Raising a lower bound a few operators at a time: 5 electrons in 6 orbitals of BeO⁺ at 1.70 Å

BeO⁺, with its nuclei 1.70 Å apart along z. We keep 5 electrons in 6 localized ROHF/cc-pVDZ orbitals of the doublet, and freeze the other 6. Filled in the mean field: 1 = px(O), 2 = σ(Be–O). Half filled: 3 = py(O). Empty: 4 = sp(Be), 5 = py(Be), 6 = σ*(Be–O).

Let a_p and b_p remove an up and a down electron from orbital p, and E_pq = a_p†a_q + b_p†b_q. Then H = Σ h_pq E_pq + ½ Σ (pq|rs) (E_pq E_rs − δ_qr E_ps) is defined by these rounded integrals, with h_pq = h_qp and (pq|rs) = (qp|rs) = (rs|pq). Any others are set to zero. That can drop small repulsion integrals, apart from their mean field, which we add to h. With that and the rounding, this H is only a model of the active space. Energies are in millihartree.
h11 = −3292, h22 = −3641, h33 = −3370, h44 = −1443, h55 = −1640, h66 = −2245, h24 = 126, h26 = 619, h35 = 277, h46 = −102
(11|11) = 720, (11|22) = 630, (11|33) = 674, (11|44) = 215, (11|55) = 278, (11|66) = 459, (22|22) = 762, (22|33) = 646, (22|44) = 260, (22|55) = 332, (22|66) = 528, (33|33) = 773, (33|44) = 212, (33|55) = 286, (33|66) = 467, (44|44) = 434, (44|55) = 337, (44|66) = 269, (55|55) = 365, (55|66) = 324, (66|66) = 425
(12|12) = 69, (13|13) = 36, (14|14) = 2, (15|15) = 3, (16|16) = 23, (23|23) = 69, (24|24) = 6, (25|25) = 14, (26|26) = 128, (35|35) = 29, (36|36) = 22, (45|45) = 41, (46|46) = 5, (56|56) = 40
(11|24) = −28, (11|26) = −160, (11|35) = −84, (22|24) = −40, (22|26) = −157, (22|35) = −58, (22|46) = −4, (33|24) = −29, (33|26) = −172, (33|35) = −105, (44|24) = 12, (44|26) = 31, (44|35) = 18, (44|46) = −6, (55|26) = 27, (55|35) = 15, (55|46) = 7, (66|24) = −20, (66|26) = −65, (66|35) = −26
(12|16) = −18, (13|15) = −6, (23|36) = −23, (23|45) = 5, (23|56) = 25, (24|26) = 7, (24|35) = 4, (24|46) = 2, (25|36) = 11, (25|45) = 13, (25|56) = 20, (26|35) = 47, (34|45) = 3, (36|45) = 5, (36|56) = 6, (45|56) = 23

E₀ is the lowest energy of this finite-basis H for 5 electrons with total spin 1/2. ⟨H⟩ is linear in the moments γ_pq = ⟨E_pq⟩ and Γ(pq|rs) = ⟨E_pq E_rs⟩ − δ_qr γ_ps, the spin-free one- and two-electron reduced density matrices (RDMs). As H is real, we can take the state to be real, with γ_pq = γ_qp and Γ(pq|rs) = Γ(rs|pq) = Γ(qp|sr). Minimizing ⟨H⟩ over all values of the moments that meet a chosen set of necessary conditions is a semidefinite program, and gives a lower bound (the variational 2-RDM method, or bootstrap).

Our operators are the excitations E_pq, the triplet excitations M_pq = √6 b_p†a_q, the singlet pairs S_pq = b_q a_p + b_p a_q, the triplet pairs T_pq = √6 a_q a_p, the hole pairs S† and T†, and c_p = √2 a_p and c†. The square roots only clear fractions. Averaging a state over all directions of its spin leaves γ and Γ unchanged, so we always do so, for trial states too. Then γ and Γ determine the averages of our operators' products. Normal ordering gives
⟨E_pq†E_rs⟩ = δ_pr γ_qs + Γ(qp|rs)
⟨M_pq†M_rs⟩ = 3δ_pr γ_qs − Γ(qp|rs) − 2Γ(qs|rp)
⟨S_pq†S_rs⟩ = Γ(pr|qs) + Γ(ps|qr)
⟨T_pq†T_rs⟩ = Γ(pr|qs) − Γ(ps|qr)
For holes, add 2δ_pq w_rs + 2δ_rs w_pq − δ_ps w_rq − δ_rq w_ps to each Γ(pq|rs), where w = δ − γ.

The N-representability conditions that we impose are:
- Sum rules, two for the number of electrons and one for the total spin: Σ γ_pp = 5, Σ_r Γ(pq|rr) = 4γ_pq and Σ Γ(pq|qp) = −4.
- Box bounds: 0 ≤ γ_pp ≤ 2, 0 ≤ Γ(pp|qq) ≤ 4, and any other γ is within ±1 and Γ within ±2.
- ⟨A†A⟩ ≥ 0 for each single operator A above.
- The square O†O has ⟨O†O⟩ ≥ 0 for every real combination O of the operators in a chosen basis, so that their moment matrix ⟨A†B⟩ is positive semidefinite. It has a block for each type of operator, and the constant 1 counts as type E. Complete blocks give the P (S, T), Q (S†, T†) and G (E, M) conditions.

This H is small enough to diagonalize, so we do that first. To make a trial state, we take the main kets of the exact lowest state, and optimize and round their amplitudes. This trial state, which we don't normalize, gives an upper bound. In its kets, pq creates the singlet pair a_p†b_q† + a_q†b_p†, pp creates a_p†b_p†, and a lone p creates a_p†.
ψ = 200|22 33 1⟩ + 30|22 35 1⟩ − 16|33 66 1⟩ − 9|22 55 1⟩ + 8|13 22 5⟩ − 8|26 35 1⟩ − 6|16 33 2⟩ − 4|22 66 1⟩ + 3|23 56 1⟩ − 2|24 35 1⟩ − 2|33 46 1⟩ − |13 26 5⟩ + |26 55 1⟩
Its energy is U ≈ −10858.491. The orbitals hold 1.00, 1.98, 1.95, 0.00, 0.05 and 0.02 electrons. By the gap we mean U minus the lower bound, and by a gain or loss a rise or fall of the lower bound. We also solve with complete blocks beforehand, and use that bound and E₀ to judge our progress and decide when to stop.

We start with the operators that act only within orbitals {1, 4}, {2, 6} or {3, 5}:
Complete blocks: c, c†
Block E: 1, E11, E14, E22, E26, E33, E35, E41, E44, E53, E55, E62, E66
Block M: M11, M14, M22, M26, M33, M35, M41, M44, M53, M55, M62, M66
Block S: S11, S14, S22, S26, S33, S35, S44, S55, S66
Block S†: S11†, S14†, S22†, S26†, S33†, S35†, S44†, S55†, S66†
Block T: T14, T26, T35
Block T†: T14†, T26†, T35†
The bound is then −11760.

At each step we look for single operators or small groups that would rule out the current minimizer, and shortlist them, mainly by cheap estimates that use ψ. We try each candidate by solving again, and keep the one that raises the bound most per operator. Those that we show or work through are picked afterwards: the winner, and a sample that favours large gains and violations. Choices are made before rounding, and ties or very near ties are broken arbitrarily. Gains, losses and computed bounds follow from the rounded gaps, so a very small gain or loss shows as zero. Moments, matrix entries, weights and other diagnostics are each rounded from unrounded values, so they can disagree in the last digits, or show as zero when small. Numbers are computed in floating point unless they are called proved. Proved bounds are rounded outwards, and the windows between them come from the printed numbers. By the minimizer we mean the optimal moments, taken near their analytic centre if they aren't unique.

In tables, O combines the new operators, and perhaps some already in the basis, so that its square has a negative average at the minimizer.

Steps 1 to 3, showing only what we keep:
step | gap | add | O | ⟨O†O⟩ | in ψ | gain
1 | 902 | E24 | E24 + 0.7 E35 + 0.7 E44 | −5.5 | 0.05 | 439
2 | 463 | M64 | M55 − M64 | −11 | 0.1 | 141
3 | 322 | S46 | S46 + S55 | −8.0 | 0.01 | 106

The dual solution is a certificate: it writes ⟨H⟩ as the bound plus nonnegative terms, such as weighted squares. A term's slack is its value in ψ, so the slacks add up to the gap and show where the bound, or ψ, falls short. In a tight certificate, an operator's square can therefore have a large weight only if the operator nearly annihilates ψ. A certificate's split into squares isn't unique, so squares that we quote in different places can come from different splits.

Step 4. The gap is 216.1. We try 26 candidates, and show 6.
Terms with most slack, taking at most one from each block: 26(2 + Γ(25|54)) has 52; 26(2 + Γ(25|45)) has 52.
The off-diagonal moments that lower the minimizer's energy most, relative to ψ, are γ26 = −0.10 (0.00 in ψ; coefficient 1238 in ⟨H⟩, counting every term with this moment), Γ(25|54) = −2 (0.00 in ψ; coefficient 26 in ⟨H⟩) and Γ(25|45) = −2 (0.00 in ψ; coefficient 26 in ⟨H⟩).
add | O | ⟨O†O⟩ | in ψ | gain
E64 | E55 − E64 | −3.7 | 0.05 | 28.8
M16 | M14 − 0.9 M16 | −2.8 | 0.02 | 0.0
M24 | M24 − M55 | −7.8 | 0.13 | 75.1
S24 | S24 + S55 | −7.8 | 0.01 | 54.8
T16 | T14 + 0.9 T16 | −2.3 | 0.04 | 0.0
T46 | T35 − T46 | −8.0 | 0.01 | 20.6
We keep M24, which moves an electron from sp(Be) to σ(Be–O) and flips its spin. Since M24 takes an electron from the nearly empty sp(Be), it nearly annihilates ψ, and its square averages to only 0.0006 there. The new certificate has M24 in the square of M24 − 0.23 M64 + 0.17 M22 − 0.16 M55 + …, with weight 39, and its cross terms with M24 supply all of the coefficient 26 of Γ(25|54) in ⟨H⟩.

Step 5. The gap is 141.0. We try 25 candidates, and show 9.
Slack in each block or other part of the certificate, leaving out any that rounds to zero: box bounds 120, single operators 3, E 7, M 8, S 2, S† 1.
(a) The minimizer has Γ(25|45) = −2 (0.00 in ψ; coefficient 26 in ⟨H⟩) and Γ(23|45) = −2 (0.00 in ψ; coefficient 10 in ⟨H⟩). For A = M25, B = M54 and C = M34,
⟨A†A⟩ = 3γ55 − 2Γ(22|55) − Γ(25|52) = 0.01
⟨A†B⟩ = −3Γ(25|45) = 6, ⟨B†B⟩ = 3γ44 − 2Γ(44|55) − Γ(45|54) = 0.20
⟨A†C⟩ = −2Γ(23|45) − Γ(25|43) = 4, ⟨B†C⟩ = −Γ(34|45) − 2Γ(35|44) = 0.07, ⟨C†C⟩ = 3γ44 − 2Γ(33|44) − Γ(34|43) = 0
So O = A − 0.8B − 0.6C has ⟨O†O⟩ = −14, against less than 0.1 in ψ.
Adding M25, M34 and M54 would constrain Γ(25|45) and Γ(23|45), whose box-bound terms have slack 52 + 20 = 72. They gain 61.5, though none of them helps alone.
(b) The minimizer has Γ(25|45) = −2 (0.00 in ψ; coefficient 26 in ⟨H⟩), Γ(22|44) = 0.09, Γ(24|42) = −0.03 and Γ(55|55) = 0.01. For O = S24 + S55,
⟨O†O⟩ = [Γ(22|44) + Γ(24|42)] + 2Γ(55|55) + 4Γ(25|45) = 0.06 + 0.02 − 8.00 = −7.92, against 0.01 in ψ.
Adding S24 would constrain Γ(25|45) and Γ(23|45), whose box-bound terms have slack 52 + 20 = 72. It gains 52.6.
Gains from other candidates: E46 → 28.4; E64 → 28.1; M16 → 0.0; M25 and M54 → 51.5; S16 → 0.0; S24† → 46.6; T46 → 19.8.
We keep S24, which takes a singlet pair from σ(Be–O) and sp(Be). Since S24 takes an electron from the nearly empty sp(Be), it nearly annihilates ψ, and its square averages to only 0.0008 there. The new certificate has S24 in the square of S24 − 0.94 S26 + 0.38 S44 + 0.22 S55 + …, with weight 29, and its cross terms with S24 supply all of the coefficient 26 of Γ(25|45) in ⟨H⟩.

Step 6. The gap is 88.4. We try 26 candidates, and show 10.
Terms with most slack: 10(2 + Γ(36|54)) has 20; 9.3(2 + Γ(23|45)) has 19; 9.0(2 − Γ(46|55)) has 18.
Off the diagonal, the energy is lowered most by γ26 = −0.06 (0.00 in ψ; coefficient 1238 in ⟨H⟩), Γ(45|56) = −1.07 (0.00 in ψ; coefficient 46 in ⟨H⟩), Γ(23|45) = −2 (0.00 in ψ; coefficient 10 in ⟨H⟩) and Γ(36|54) = −2 (0.00 in ψ; coefficient 10 in ⟨H⟩).
The minimizer has Γ(23|45) = −2 (0.00 in ψ; coefficient 10 in ⟨H⟩) and Γ(25|43) = 2 (0.00 in ψ; coefficient 0 in ⟨H⟩). For A = T24† and B = T35†,
⟨A†A⟩ = 6 − 3γ22 − 3γ44 + Γ(22|44) − Γ(24|42) = 0.10
⟨A†B⟩ = Γ(23|45) − Γ(25|43) = −4, ⟨B†B⟩ = 6 − 3γ33 − 3γ55 + Γ(33|55) − Γ(35|53) = 0.33
So O = A + B has ⟨O†O⟩ = −7.6, against 0.08 in ψ.
Adding T24† would constrain Γ(23|45) and Γ(25|43), whose box-bound terms have slack 19 + 1 = 20. It gains 22.4.
Other candidates:
add | O | ⟨O†O⟩ | in ψ | gain
E32, E36, E45 | E45 + 0.7 E32 + 0.7 E36 | −5.4 | 0.06 | 38.3
E36, E45 | E36 + E45 | −3.9 | 0.05 | 19.8
E46 | E46 − E55 | −3.8 | 0.07 | 29.0
E64 | E55 − E64 | −3.8 | 0.05 | 28.2
S45, S56 | S45 − S56 | −1.9 | 0.01 | 16.6
S24† | S24† − S33† | −0.22 | 0.033 | 0.6
T16 | T14 + T16 | −2.8 | 0.04 | 0.0
T24 | T24 + T35 | −7.9 | 0.01 | 20.0
T46 | T35 − T46 | −7.9 | 0.01 | 19.9
We keep E46, which moves an electron from σ*(Be–O) to sp(Be). The new certificate has E46 in the square of E22 + 0.79 E66 + 0.31 E46 − 0.14 E44 − 2.01 + …, with weight 114, and its cross terms with E46 supply −154 of the coefficient −204 of γ46 in ⟨H⟩.

Step 7. The gap is 59.4. We try 23 candidates, and show 9.
Slack by part: box bounds 40, single operators 3, E 6, M 7, S 2, S† 1.
Terms with most slack: 10(2 + Γ(23|45)) has 20; 10(2 + Γ(36|54)) has 20; the square of M26 − 0.44 M66 + 0.16 M64 + 0.15 M33 + … with weight 81 has 5.
(a) The minimizer has Γ(23|45) = −2 (0.00 in ψ; coefficient 10 in ⟨H⟩) and Γ(25|43) = 2.00 (0.00 in ψ; coefficient 0 in ⟨H⟩). For A = T24† and B = T35†,
⟨A†A⟩ = 6 − 3γ22 − 3γ44 + Γ(22|44) − Γ(24|42) = 0.10
⟨A†B⟩ = Γ(23|45) − Γ(25|43) = −4.00, ⟨B†B⟩ = 6 − 3γ33 − 3γ55 + Γ(33|55) − Γ(35|53) = 0.35
So O = A + B has ⟨O†O⟩ = −7.6, against 0.08 in ψ.
Adding T24† would constrain Γ(23|45), whose box-bound term has slack 20. It gains 21.4.
(b) The minimizer has Γ(23|45) = −2 (0.00 in ψ; coefficient 10 in ⟨H⟩), γ44 = 0.05, γ55 = 0.11, Γ(22|55) = 0.21, Γ(25|43) = 2.00, Γ(25|52) = −0.11, Γ(33|44) = 0.06 and Γ(34|43) = 0.03. For O = M25 − M34,
⟨O†O⟩ = [3γ55 − 2Γ(22|55) − Γ(25|52)] + [3γ44 − 2Γ(33|44) − Γ(34|43)] + 2[2Γ(23|45) + Γ(25|43)] = 0.02 + 0.00 − 4.00 = −3.98, against 0.02 in ψ.
Adding M25 and M34 would constrain Γ(23|45), whose box-bound term has slack 20. They gain 19.9, though neither helps alone.
(c) The minimizer has Γ(36|54) = −2 (0.00 in ψ; coefficient 10 in ⟨H⟩), Γ(34|56) = 1.97 (0.00 in ψ; coefficient 0 in ⟨H⟩), Γ(33|55) = 0.08, Γ(35|53) = 0.07, Γ(44|66) = 0.01 and Γ(46|64) = 0.01. For O = T35 − T46,
⟨O†O⟩ = [Γ(33|55) − Γ(35|53)] + [Γ(44|66) − Γ(46|64)] − 2[Γ(34|56) − Γ(36|54)] = 0.01 + 0.00 − 7.94 = −7.93, against 0.01 in ψ.
Adding T46 would constrain Γ(36|54), whose box-bound term has slack 20. It gains 19.9.
Gains from other candidates: E25 and E34 → 19.7; E32, E36 and E45 → 38.3; E36 and E45 → 19.7; M25, M34 and M65 → 40.1; T24 → 19.9; T46† → 9.4.
We keep T24†, which puts a triplet pair into σ(Be–O) and sp(Be).

Step 8. The gap is 38.0. We try 24 candidates, and show 9.
Slack by part: box bounds 20.1, single operators 2.9, E 4.6, M 7.0, S 1.8, S† 0.9, T 0.3, T† 0.4.
(a) The minimizer has Γ(36|54) = −2 (0.00 in ψ; coefficient 10 in ⟨H⟩), γ55 = 0.10, γ66 = 0.05, Γ(36|63) = −0.05 and Γ(45|54) = 0. For O = E36 + E45,
⟨O†O⟩ = [γ66 + Γ(36|63)] + [γ55 + Γ(45|54)] + 2Γ(36|54) = 0.00 + 0.10 − 4.00 = −3.90, against 0.05 in ψ.
Adding E36 and E45 would constrain Γ(36|54), whose box-bound term has slack 20.0. They gain 19.7, though neither helps alone.
(b) The minimizer has Γ(36|54) = −2 (0.00 in ψ; coefficient 10 in ⟨H⟩) and Γ(34|56) = 1.98 (0.00 in ψ; coefficient 0 in ⟨H⟩). For A = T35† and B = T46†,
⟨A†A⟩ = 6 − 3γ33 − 3γ55 + Γ(33|55) − Γ(35|53) = 0.31
⟨A†B⟩ = Γ(34|56) − Γ(36|54) = 3.98, ⟨B†B⟩ = 6 − 3γ44 − 3γ66 + Γ(44|66) − Γ(46|64) = 5.73
So O = A − 0.5B has ⟨O†O⟩ = −2.2, against 1.5 in ψ.
Adding T46† would constrain Γ(36|54), whose box-bound term has slack 20.0. It gains 9.2.
(c) The minimizer has Γ(34|56) = 1.98 (0.00 in ψ; coefficient 0 in ⟨H⟩), Γ(33|55) = 0.07, Γ(35|53) = 0.07, Γ(44|66) = 0.01 and Γ(46|64) = 0.01. For O = T35 − T46,
⟨O†O⟩ = [Γ(33|55) − Γ(35|53)] + [Γ(44|66) − Γ(46|64)] − 2[Γ(34|56) − Γ(36|54)] = 0.00 + 0.00 − 7.96 = −7.96, against 0.01 in ψ.
Adding T46 would constrain Γ(36|54), whose box-bound term has slack 20.0. It gains 20.0.
Gains from other candidates: E34 and E65 → 18.9; E64 → 1.6; M34 and M65 → 19.3; M36 and M45 → 18.0; S36, S45 and S56 → 1.9; S24† → 0.4.
We keep T46, which takes a triplet pair from sp(Be) and σ*(Be–O).

If a square averages to −v at the minimizer, forcing it up to zero should raise the bound by about kv²/2, where k is its stiffness. A new operator often gains more than that, since it allows other squares too. One extra solve gives the stiffness of every square: 1/k = gᵀ(∇²Φ)⁻¹g, where g is the gradient of that average with respect to the independent moments, and Φ = −μ Σ log det is the interior-point solver's barrier, summed over the blocks and scalar inequalities, at the central path's point with μ = gap/200. These estimates can be a poor guide, so we leave them out at steps where box bounds account for much of the gap, and out of a step's table, or its set of worked examples, if that has an estimate far above the gap.

Step 9. The gap is 18.01. We try 21 candidates, and show 10.
Slack by part: box bounds 0.1, single operators 2.8, E 4.5, M 7.0, S 2.0, S† 0.9, T 0.3, T† 0.4.
Terms with most slack: the square of M26 − 0.46 M66 + 0.15 M64 + 0.15 M33 + … with weight 81 has 4.7; the square of E26 + 0.94 E44 + 0.7 E55 − 0.65 + … with weight 151 has 3.0.
(a) The minimizer has Γ(34|65) = −0.17 (0.00 in ψ; coefficient 0 in ⟨H⟩), γ55 = 0.10, γ66 = 0.06, Γ(33|55) = 0.07, Γ(35|53) = 0.07, Γ(35|64) = −0.01, Γ(44|66) = 0.01 and Γ(46|64) = 0.01. For O = M35 − 0.9 M46,
⟨O†O⟩ = [3γ55 − 2Γ(33|55) − Γ(35|53)] + 0.81[3γ66 − 2Γ(44|66) − Γ(46|64)] + 1.8[2Γ(34|65) + Γ(35|64)] = 0.09 + 0.12 − 0.63 = −0.42, against 0.074 in ψ.
Adding M46 would give the enlarged matrix the lowest eigenvalue −0.31, whose eigenvector's square has stiffness 11, which suggests a gain of 0.53. It gains 1.18.
(b) The minimizer has Γ(25|36) = −0.10 (0.04 in ψ; coefficient 22 in ⟨H⟩), Γ(26|35) = −0.24 (−0.17 in ψ; coefficient 94 in ⟨H⟩), Γ(22|33) = 3.52, Γ(23|32) = −1.78, Γ(55|66) = 0 and Γ(56|65) = 0. For O = S56 + 0.2 S23,
⟨O†O⟩ = [Γ(55|66) + Γ(56|65)] + 0.04[Γ(22|33) + Γ(23|32)] + 0.4[Γ(25|36) + Γ(26|35)] = 0.000 + 0.070 − 0.136 = −0.066, against 0.036 in ψ.
Adding S23 and S56 would give eigenvalue −0.063 and stiffness 1400, so we expect 2.8. They gain 4.27, though neither helps alone.
(c) The minimizer has Γ(35|46) = 0.11 (0.00 in ψ; coefficient 0 in ⟨H⟩). For A = E64, B = E35, C = E66 and D = E33,
⟨A†A⟩ = γ44 + Γ(46|64) = 0.045
⟨A†B⟩ = Γ(35|46) = 0.107, ⟨B†B⟩ = γ55 + Γ(35|53) = 0.17
⟨A†C⟩ = γ46 + Γ(46|66) = 0.046, ⟨B†C⟩ = Γ(35|66) = −0.015, ⟨C†C⟩ = γ66 + Γ(66|66) = 0.10
⟨A†D⟩ = Γ(33|46) = 0.06, ⟨B†D⟩ = γ35 + Γ(33|35) = 0.56, ⟨C†D⟩ = Γ(33|66) = 0.09, ⟨D†D⟩ = γ33 + Γ(33|33) = 3.41
So O = A − 0.8B − 0.5C + 0.1D has ⟨O†O⟩ = −0.10, against 0.016 in ψ.
Adding E64 would give eigenvalue −0.077 and stiffness 90, so we expect 0.27. It gains 1.60.
Gains from other candidates: E23, E63 and E65 → 4.22; M16 → 0.01; M21 → 0.01; M42 → 0.32; S36, S45 and S56 → 1.85; S24† → 0.47; S46† → 0.63.
We keep S23 and S56. To see why S56 and S23 go together, note that S56|26 35 1⟩ = S23|22 33 1⟩ and S56|23 56 1⟩ = −2 S23|22 33 1⟩. In ψ, |26 35 1⟩, |23 56 1⟩ and |22 33 1⟩ have amplitudes −8, 3 and 200, so they cancel in S56 + 0.07 S23. Its square averages to 0.00049 in ψ, against 0.0087 for S56 alone. The new certificate has S23 in the square of S56 + 0.11 S23, with weight 119, and its cross terms with S23 supply 27 of the coefficient 94 of Γ(26|35) in ⟨H⟩.

Step 10. The gap is 13.74. We try 21 candidates, and show 9.
add | lowest eigenvector of the enlarged matrix | eigenvalue −v | eigenvector's square in ψ | k | kv²/2 | gain
E16 | 0.9 E16 − 0.5 E14 + … | −0.024 | 0.0090 | 92 | 0.03 | 0.04
E64 | 0.7 E64 − 0.6 E35 − 0.3 E66 + 0.2 E26 + … | −0.088 | 0.0023 | 90 | 0.35 | 1.34
M34, M56 | 0.8 M34 − 0.6 M56 | −0.21 | 0.020 | 35 | 0.77 | 0.74
M42 | 0.6 M26 + 0.6 M35 + 0.4 M22 − 0.05 M42 + … | −0.012 | 0.033 | 1300 | 0.09 | 0.34
M46 | 0.7 M35 − 0.7 M46 + 0.1 M55 + 0.07 M11 + … | −0.42 | 0.037 | 8.9 | 0.78 | 0.96
S36, S45 | 0.7 S45 + 0.7 S36 + 0.2 S56 + 0.05 S23 | −0.24 | 0.008 | 36 | 1.0 | 1.61
S45 | 0.7 S45 + 0.7 S56 + 0.1 S23 | −0.077 | 0.0080 | 320 | 0.95 | 1.44
S24† | 0.7 S33† − 0.6 S24† + 0.1 S11† − 0.08 S35† + … | −0.086 | 0.017 | 22 | 0.08 | 0.34
T34, T56 | 0.7 T56 − 0.7 T34 | −0.18 | 0.005 | 28 | 0.45 | 0.26
We keep S45, which takes a singlet pair from sp(Be) and py(Be).

Step 11. The gap is 12.30. We try 24 candidates, and show 7.
Slack by part: single operators 2.4, E 2.7, M 3.6, S 2.3, S† 0.6, T 0.3, T† 0.4.
Terms with most slack: the square of M26 − 0.42 M66 + 0.21 M35 + 0.15 M33 + … with weight 77 has 2.7; the square of E26 + 0.81 E44 + 0.62 E55 − 0.59 + … with weight 198 has 1.8; the square of S26 + 0.58 S46 + 0.57 S35 + 0.48 S55 + … with weight 36 has 0.9.
add | eigenvector | −v | in ψ | k | kv²/2 | gain
E23, E63, E65 | 0.8 E23 + 0.5 E65 − 0.09 E63 | −0.039 | 0.0057 | 2500 | 1.9 | 2.21
M46 | 0.7 M35 − 0.6 M46 + 0.3 M44 − 0.2 M66 + … | −0.094 | 0.030 | 14 | 0.06 | 0.36
S25 | 0.8 S56 + 0.6 S25 + 0.3 S45 + … | −0.014 | 0.0033 | 2100 | 0.21 | 0.70
S36 | 0.7 S45 + 0.7 S36 + 0.05 S56 + … | −0.066 | 0.0068 | 42 | 0.09 | 0.17
S23†, S36†, S56† | S23† − 0.3 S36† + 0.08 S56† | −0.036 | 0.0041 | 1700 | 1.1 | 1.94
T24 | 0.7 T35 + 0.6 T24 − 0.3 T26 + … | −0.080 | 0.0042 | 34 | 0.11 | 0.40
T34, T56 | 0.7 T56 − 0.7 T34 | −0.065 | 0.0052 | 10 | 0.02 | 0.02
We keep E23, E63 and E65. Note that E65|22 35 1⟩ = E63|22 33 1⟩. These kets have amplitudes 30 and 200 in ψ, so they cancel in E65 − 0.15 E63. Its square averages to 0.021 in ψ, against 0.047 for E65 alone. The new certificate has E63 in the square of E23 + 0.86 E65 − 0.13 E63, with weight 70, and its cross terms with E63 supply −17 of the coefficient −46 of Γ(23|36) in ⟨H⟩.

Step 12. The gap is 10.09. We try 29 candidates, and show 9.
(a) The minimizer has Γ(23|45) = −0.05 (0.00 in ψ; coefficient 10 in ⟨H⟩) and Γ(25|43) = 0.022 (0.000 in ψ; coefficient 0 in ⟨H⟩). For A = T35 and B = T24,
⟨A†A⟩ = Γ(33|55) − Γ(35|53) = 0
⟨A†B⟩ = Γ(23|45) − Γ(25|43) = −0.072, ⟨B†B⟩ = Γ(22|44) − Γ(24|42) = 0.04
So O = A + 0.8B has ⟨O†O⟩ = −0.090, against 0.0060 in ψ.
Adding T24 would give eigenvalue −0.061 and stiffness 38, so we expect 0.07. It gains 0.43.
(b) The minimizer has Γ(26|55) = −0.043 (−0.024 in ψ; coefficient 54 in ⟨H⟩), Γ(25|56) = −0.003 (0.006 in ψ; coefficient 40 in ⟨H⟩), Γ(25|52) = −0.068 (−0.046 in ψ; coefficient 14 in ⟨H⟩), Γ(22|55) = 0.119, Γ(55|66) = 0.009 and Γ(56|65) = 0.009. For O = S56 + 0.7 S25,
⟨O†O⟩ = [Γ(55|66) + Γ(56|65)] + 0.49[Γ(22|55) + Γ(25|52)] + 1.4[Γ(25|56) + Γ(26|55)] = 0.018 + 0.025 − 0.064 = −0.021, against 0.0037 in ψ.
Adding S25 would give eigenvalue −0.016 and stiffness 2300, so we expect 0.29. It gains 0.59.
(c) The minimizer has Γ(14|61) = −0.039 (0.00 in ψ; coefficient 0 in ⟨H⟩), Γ(16|61) = −0.040 (−0.009 in ψ; coefficient 23 in ⟨H⟩), Γ(11|44) = 0.02, Γ(11|46) = −0.002, Γ(11|66) = 0.04 and Γ(14|41) = −0.02. For O = S14 + S16,
⟨O†O⟩ = [Γ(11|44) + Γ(14|41)] + [Γ(11|66) + Γ(16|61)] + 2[Γ(11|46) + Γ(14|61)] = 0.000 + 0.000 − 0.082 = −0.082, against 0.017 in ψ.
Adding S16 would give eigenvalue −0.041 and stiffness 60, so we expect 0.05. It gains 0.06.
Gains from other candidates: E25 → 0.24; E36 → 0.13; E42 → 0.51; M42 → 0.22; M46 → 0.28; T23 and T56 → 0.93.
We keep S25, which takes a singlet pair from σ(Be–O) and py(Be).

Step 13. The gap is 9.50. We try 29 candidates.
As a check, we then solve for each operator not yet in block E, with these gains: E12 → 0.00; E13 → 0.00; E15 → 0.00; E16 → 0.01; E21 → 0.02; E25 → 0.04; E31 → 0.00; E32 → 0.03; E34 → 0.00; E36 → 0.12; E42 → 0.56; E43 → 0.03; E45 → 0.06; E51 → 0.00; E52 → 0.00; E54 → 0.20; E56 → 0.04; E61 → 0.00; E64 → 0.33.
And for each not yet in block M: M12 → 0.00; M13 → 0.00; M15 → 0.00; M16 → 0.03; M21 → 0.00; M23 → 0.00; M25 → 0.00; M31 → 0.00; M32 → 0.00; M34 → 0.00; M36 → 0.00; M42 → 0.21; M43 → 0.00; M45 → 0.00; M46 → 0.31; M51 → 0.00; M52 → 0.00; M54 → 0.00; M56 → 0.00; M61 → 0.00; M63 → 0.00; M65 → 0.00.
The best of these is also the best of our candidates. We keep E42, which moves an electron from σ(Be–O) to sp(Be).

Step 14. The gap is 8.94. We try 29 candidates, and show 8.
Terms with most slack: the square of M26 − 0.39 M66 + 0.24 M35 + 0.12 M11 + … with weight 78 has 2.0; the square of E26 + 0.63 E44 + 0.51 E55 + 0.36 E35 + … with weight 262 has 1.2.
add | eigenvector | −v | in ψ | k | kv²/2 | gain
E54 | 0.7 E54 + 0.7 E23 + 0.3 E65 − 0.04 E63 | −0.049 | 0.0048 | 180 | 0.22 | 0.33
E64 | 0.6 E64 − 0.5 E35 − 0.5 E66 + 0.3 E33 + … | −0.014 | 0.0030 | 70 | 0.01 | 0.50
M25, M34 | 0.8 M34 − 0.6 M25 | −0.071 | 0.0071 | 99 | 0.25 | 0.38
M46 | 0.8 M35 − 0.6 M46 + 0.2 M44 − 0.1 M66 + … | −0.10 | 0.024 | 12 | 0.06 | 0.25
S16 | 0.8 S16 + 0.6 S14 | −0.018 | 0.011 | 61 | 0.01 | 0.02
S36 | 0.8 S45 + 0.6 S36 + 0.03 S56 + … | −0.065 | 0.0061 | 42 | 0.09 | 0.15
S12†, S16† | S12† − 0.2 S16† + … | −0.033 | 0.028 | 1500 | 0.82 | 0.69
T24 | 0.7 T35 + 0.7 T24 − 0.2 T26 + … | −0.10 | 0.004 | 44 | 0.22 | 0.57
We keep T24, which takes a triplet pair from σ(Be–O) and sp(Be).

Step 15. The gap is 8.37. We try 30 candidates, and show 9.
(a) The minimizer has Γ(36|36) = −0.139 (−0.04 in ψ; coefficient 22 in ⟨H⟩), Γ(36|63) = −0.036 (−0.021 in ψ; coefficient 22 in ⟨H⟩), γ33 = 1.91 and γ66 = 0.036. For O = E36 + 0.1 E63,
⟨O†O⟩ = [γ66 + Γ(36|63)] + 0.01[γ33 + Γ(36|63)] + 0.2Γ(36|36) = 0.0000 + 0.0187 − 0.0278 = −0.0091, against 0.014 in ψ.
Adding E36 would give eigenvalue −0.010 and stiffness 2600, so we expect 0.13. It gains 0.20.
(b) The minimizer has Γ(34|65) = −0.039 (0.00 in ψ; coefficient 0 in ⟨H⟩), γ55 = 0.063, Γ(33|55) = 0.056, Γ(35|53) = 0.056, Γ(35|64) = −0.010, Γ(44|66) = 0.001 and Γ(46|64) = 0.00. For O = M35 − 0.6 M46,
⟨O†O⟩ = [3γ55 − 2Γ(33|55) − Γ(35|53)] + 0.36[3γ66 − 2Γ(44|66) − Γ(46|64)] + 1.2[2Γ(34|65) + Γ(35|64)] = 0.021 + 0.038 − 0.106 = −0.047, against 0.043 in ψ.
Adding M46 would give eigenvalue −0.057 and stiffness 6.0, so we expect 0.01. It gains 0.11.
(c) The minimizer has Γ(12|61) = 0.18 (0.05 in ψ; coefficient −36 in ⟨H⟩), Γ(12|21) = −1.020 (−0.988 in ψ; coefficient 69 in ⟨H⟩), γ11 = 1.020 and Γ(16|61) = −0.04. For O = E21 − 0.2 E61,
⟨O†O⟩ = [γ11 + Γ(12|21)] + 0.04[γ11 + Γ(16|61)] − 0.4Γ(12|61) = 0.000 + 0.039 − 0.072 = −0.033, against 0.033 in ψ.
Adding E21 and E61 would give eigenvalue −0.032 and stiffness 1200, so we expect 0.61. They gain 1.33, and separately they gain 0.01 and 0.00.
Gains from other candidates: M16 → 0.02; M42 → 0.06; S12 and S16 → 0.26; S16 → 0.01; S36 → 0.06; S12† and S16† → 0.62.
We keep E21 and E61. The new certificate has E61 in the square of E21 − 0.11 E61 + …, with weight 68, and its cross terms with E61 supply −14 of the coefficient −36 of Γ(12|61) in ⟨H⟩.

Step 16. The gap is 7.04. We try 33 candidates, and show 5.
Slack by part: single operators 1.3, E 2.6, M 1.1, S 1.1, S† 0.3, T 0.4, T† 0.2.
Gains from some candidates: E36 → 0.15; E64 → 0.14; M25 and M34 → 0.04; M46 → 0.15; S36 → 0.10.
A larger group can help where its members can't. So when progress is slow, we may also add many of a block's operators at once, and repeatedly drop those that the certificate needs least. Of the groups along the way that are small enough for one step (never over 14) and keep over 15% of the gain that the pruning starts with, we take the one that gains most per operator. Blocks that are hardly violated or lack fewer than four operators are left out. A dash means that the operators added gain too little to be worth pruning, or that pruning left no such group.
block | lowest eigenvalue if complete | missing operators | gain from all | group left by pruning | its gain | per operator
E | −0.053 | 16 | 1.55 | E25, E36 | 0.69 | 0.35
M | −0.093 | 22 | 0.75 | M23, M25, M34, M36, M46, M63 | 0.56 | 0.093
S | −0.062 | 6 | 0.15 | – | – | –
S† | −0.011 | 12 | 0.20 | – | – | –
T | −0.061 | 10 | 1.58 | T25, T45, T56 | 1.06 | 0.35
T† | −0.00047 | 11 | 0.02 | – | – | –
We keep T25, T45 and T56.

Step 17. The gap is 5.98. We try 29 candidates, and show 10.
Terms with most slack: the square of E21 − 0.1 E61 + … with weight 68 has 0.9; the square of M26 − 0.51 M66 + 0.44 M35 − 0.19 M44 + … with weight 59 has 0.7; the square of S26 + 0.9 S35 + 0.83 S55 − 0.63 S66 + … with weight 16 has 0.6.
(a) The minimizer has Γ(25|63) = −0.012 (−0.001 in ψ; coefficient 22 in ⟨H⟩), Γ(36|63) = −0.031 (−0.021 in ψ; coefficient 22 in ⟨H⟩), Γ(25|52) = −0.055 (−0.046 in ψ; coefficient 14 in ⟨H⟩), γ55 = 0.055 and γ66 = 0.031. For O = E25 + E36,
⟨O†O⟩ = [γ55 + Γ(25|52)] + [γ66 + Γ(36|63)] + 2Γ(25|63) = 0.000 + 0.000 − 0.024 = −0.024, against 0.0013 in ψ.
Adding E25 and E36 would give eigenvalue −0.014 and stiffness 3400, so we expect 0.33. They gain 0.55, and separately they gain 0.09 and 0.13.
(b) The minimizer has Γ(34|65) = −0.035 (0.00 in ψ; coefficient 0 in ⟨H⟩), Γ(33|55) = 0.049, Γ(35|53) = 0.048, Γ(35|64) = −0.013, Γ(44|66) = 0.001 and Γ(46|64) = 0.00. For O = M35 − 0.7 M46,
⟨O†O⟩ = [3γ55 − 2Γ(33|55) − Γ(35|53)] + 0.49[3γ66 − 2Γ(44|66) − Γ(46|64)] + 1.4[2Γ(34|65) + Γ(35|64)] = 0.019 + 0.045 − 0.116 = −0.052, against 0.052 in ψ.
Adding M46 would give eigenvalue −0.055 and stiffness 6.6, so we expect 0.01. It gains 0.08.
(c) The minimizer has Γ(56|65) = 0.006 (0.000 in ψ; coefficient 40 in ⟨H⟩) and Γ(26|35) = −0.21 (−0.17 in ψ; coefficient 94 in ⟨H⟩). For A = T56 and B = T23,
⟨A†A⟩ = Γ(55|66) − Γ(56|65) = 0.0073
⟨A†B⟩ = Γ(25|36) − Γ(26|35) = 0.234, ⟨B†B⟩ = Γ(22|33) − Γ(23|32) = 5.54
So O = A − 0.04B has ⟨O†O⟩ = −0.0026, against 0.00077 in ψ.
Adding T23 would give eigenvalue −0.0036 and stiffness 9400, so we expect 0.06. It gains 0.19.
Gains from other candidates: E16 → 0.03; E34 and E36 → 0.17; E36 → 0.13; E54 → 0.02; S36 → 0.09; S12† and S16† → 0.01; S24† → 0.01.
We keep E25 and E36.

Step 18. The gap is 5.43. We try 29 candidates, and show 8.
add | eigenvector | −v | in ψ | k | kv²/2 | gain
E54 | 0.7 E54 + 0.7 E36 + 0.2 E25 + 0.1 E23 + … | −0.013 | 0.0018 | 390 | 0.03 | 0.14
E64 | 0.7 E64 − 0.6 E35 − 0.2 E66 + 0.2 E33 + … | −0.039 | 0.0019 | 64 | 0.05 | 0.21
M42 | 0.7 M26 + 0.5 M24 − 0.4 M35 − 0.019 M42 + … | −0.0019 | 0.0077 | 9200 | 0.02 | 0.06
M46 | 0.8 M35 − 0.5 M46 + 0.2 M44 − 0.2 M66 + … | −0.061 | 0.020 | 7.5 | 0.01 | 0.10
S36 | 0.8 S45 + 0.6 S36 + 0.1 S56 + 0.05 S25 + … | −0.045 | 0.0063 | 23 | 0.02 | 0.12
T16 | 0.8 T14 − 0.6 T16 | −0.055 | 0.0071 | 12 | 0.02 | 0.03
T23 | 0.9 T56 − 0.5 T45 − 0.06 T25 − 0.04 T23 | −0.0031 | 0.00062 | 12000 | 0.06 | 0.17
T34 | 0.7 T34 − 0.7 T56 + 0.2 T25 − 0.1 T45 | −0.051 | 0.0002 | 44 | 0.06 | 0.14
We keep E64, which moves an electron from sp(Be) to σ*(Be–O).

Step 19. The gap is 5.22. We try 29 candidates, and show 12.
(a) The minimizer has Γ(56|65) = 0.0034 (0.0002 in ψ; coefficient 40 in ⟨H⟩) and Γ(26|35) = −0.193 (−0.168 in ψ; coefficient 94 in ⟨H⟩). For A = T56 and B = T23,
⟨A†A⟩ = Γ(55|66) − Γ(56|65) = 0.0073
⟨A†B⟩ = Γ(25|36) − Γ(26|35) = 0.233, ⟨B†B⟩ = Γ(22|33) − Γ(23|32) = 5.40
So O = A − 0.04B has ⟨O†O⟩ = −0.0027, against 0.00077 in ψ.
Adding T23 would give eigenvalue −0.0037 and stiffness 11000, so we expect 0.08. It gains 0.20.
(b) The minimizer has Γ(35|44) = −0.004 (0.000 in ψ; coefficient 36 in ⟨H⟩) and Γ(34|45) = 0.0021 (0.0000 in ψ; coefficient 6 in ⟨H⟩). For A = T45 and B = T34,
⟨A†A⟩ = Γ(44|55) − Γ(45|54) = 0.0006
⟨A†B⟩ = Γ(34|45) − Γ(35|44) = 0.0062, ⟨B†B⟩ = Γ(33|44) − Γ(34|43) = 0.006
So O = A − 0.7B has ⟨O†O⟩ = −0.0051, against 0.0011 in ψ.
Adding T34 would give eigenvalue −0.0055 and stiffness 530, so we expect 0.01. It gains 0.04.
(c) The minimizer has γ11 = 1.12 (1.00 in ψ) and Γ(12|21) = −1.11 (−0.99 in ψ; coefficient 69 in ⟨H⟩). For A = S12† and B = S16†,
⟨A†A⟩ = 2 − γ11 − γ22 + Γ(11|22) + Γ(12|21) = 0
⟨A†B⟩ = −γ26 + Γ(11|26) + Γ(12|61) = 0.11, ⟨B†B⟩ = 2 − γ11 − γ66 + Γ(11|66) + Γ(16|61) = 0.85
So O = A − 0.1B has ⟨O†O⟩ = −0.014, against 0.013 in ψ.
Adding S12† and S16† would give eigenvalue −0.015 and stiffness 1700, so we expect 0.19. They gain 0.06, and separately they gain 0.00 and 0.00.
Gains from other candidates: E34 and E56 → 0.09; M16 → 0.05; M25, M34 and M36 → 0.06; M46 → 0.13; S16 → 0.03; S36 → 0.14; S46† → 0.05; T36 → 0.06; T46† → 0.02.
We keep T23, which takes a triplet pair from σ(Be–O) and py(O). Note that T56|26 35 1⟩ = −T23|22 33 1⟩. These kets have amplitudes −8 and 200 in ψ, so they cancel in T56 − 0.04 T23. Its square averages to 0.00077 in ψ, against 0.0082 for T56 alone. The new certificate has T23 in the square of T56 − 0.29 T45 − 0.14 T25 − 0.03 T23, with weight 84, and its cross terms with T23 supply 1.3 of the coefficient 8 of Γ(24|35) in ⟨H⟩.

With 26 operators added, the bound is −10863.51 and the gap is 5.02. We stop here to keep the program small.

To judge what completing one block would gain, we can add up kv²/2 over the negative eigenvectors that it would have at the last minimizer:
block | lowest eigenvalue | Σ kv²/2 | gain
E | −0.028 | 0.06 | 0.60
M | −0.052 | 0.16 | 0.47
S | −0.038 | 0.06 | 0.27
S† | −0.016 | 0.25 | 0.19
T | −0.030 | 0.02 | 0.28
T† | −0.00057 | 0.01 | 0.02
Completing every block, which gives all of P, Q and G, would leave a gap of 3.83. Adding the T1 and T2 conditions as well, ⟨O†O + OO†⟩ ≥ 0 for every cubic O, would leave 0.972.

A cheaper search takes the candidate with the highest score per operator at each step, without trying the others. Let −v be the lowest eigenvalue that the candidate's block would have at the minimizer, and s the average in ψ of that eigenvector's square. To offset the factors √6, we divide the violations in blocks M, T and T† by 3 before comparing them. From the same start, each score picks up to 14 operators, and stops sooner if it finds no candidate that fits. These are its picks, and the gap after each:
By the violation v: S46 → 759; S24 → 509; E24 → 275.4; M64 → 161.3; E64 → 132.8; M24 → 60.2; T46 → 40.4; T24 → 20.40; M46 → 18.53; E46 → 17.30; S23, S45 and S56 → 12.22; S24† → 12.17.
By the relative violation v/(v + s): T24 → 871; T46 → 871; E46 → 776; M64 → 670; M24 → 323; S46 → 202.8; S24 → 129.7; E24 → 19.52; M16 → 19.51; T16 → 19.47; M46 → 18.09; E64 → 17.25; T24† → 15.72; E16 → 15.72.
By their product v²/(v + s): S46 → 759; S24 → 509; E24 → 275.4; M64 → 161.3; E64 → 132.8; M24 → 60.2; T46 → 40.4; T24 → 20.40; M46 → 18.53; E46 → 17.30; S23, S45 and S56 → 12.22; S25 → 11.57.
The search above left 10.09 after 14 operators.

The sum-of-squares certificate for the conditions that we chose, rounded to rational numbers and verified in exact arithmetic, proves E₀ ≥ −10863.51. These are some of its main squares:
weight | operator | slack
327 | E26 + 0.5 E44 + 0.41 E55 − 0.31 + … | 0.5
100 | E66 + 0.85 E22 − 0.51 E64 − 1.65 + … | 0.2
90 | E65 + 0.93 E23 − 0.13 E63 + 0.08 E25 + … | 0.1
65 | M26 + 0.45 M35 + 0.21 M22 − 0.12 M66 + … | 0.6
48 | E35 + 0.77 E44 − 0.26 E22 + 0.74 + … | 0.1
40 | S66 + 0.14 S26 + 0.09 S35 + 0.09 S11 + … | 0.2
The sum E22 + E66 counts the electrons in σ(Be–O) and σ*(Be–O) together, and that number fluctuates much less than its parts: its variance is 0.0021 in ψ, against 0.036 for E66 alone.

With the trial state, we have proved −10863.51 ≤ E₀ ≤ −10858.49, a window of 5.02. Our earlier diagonalization gave E₀ ≈ −10858.93, so the lower bound is off by 4.58 and the upper by 0.44.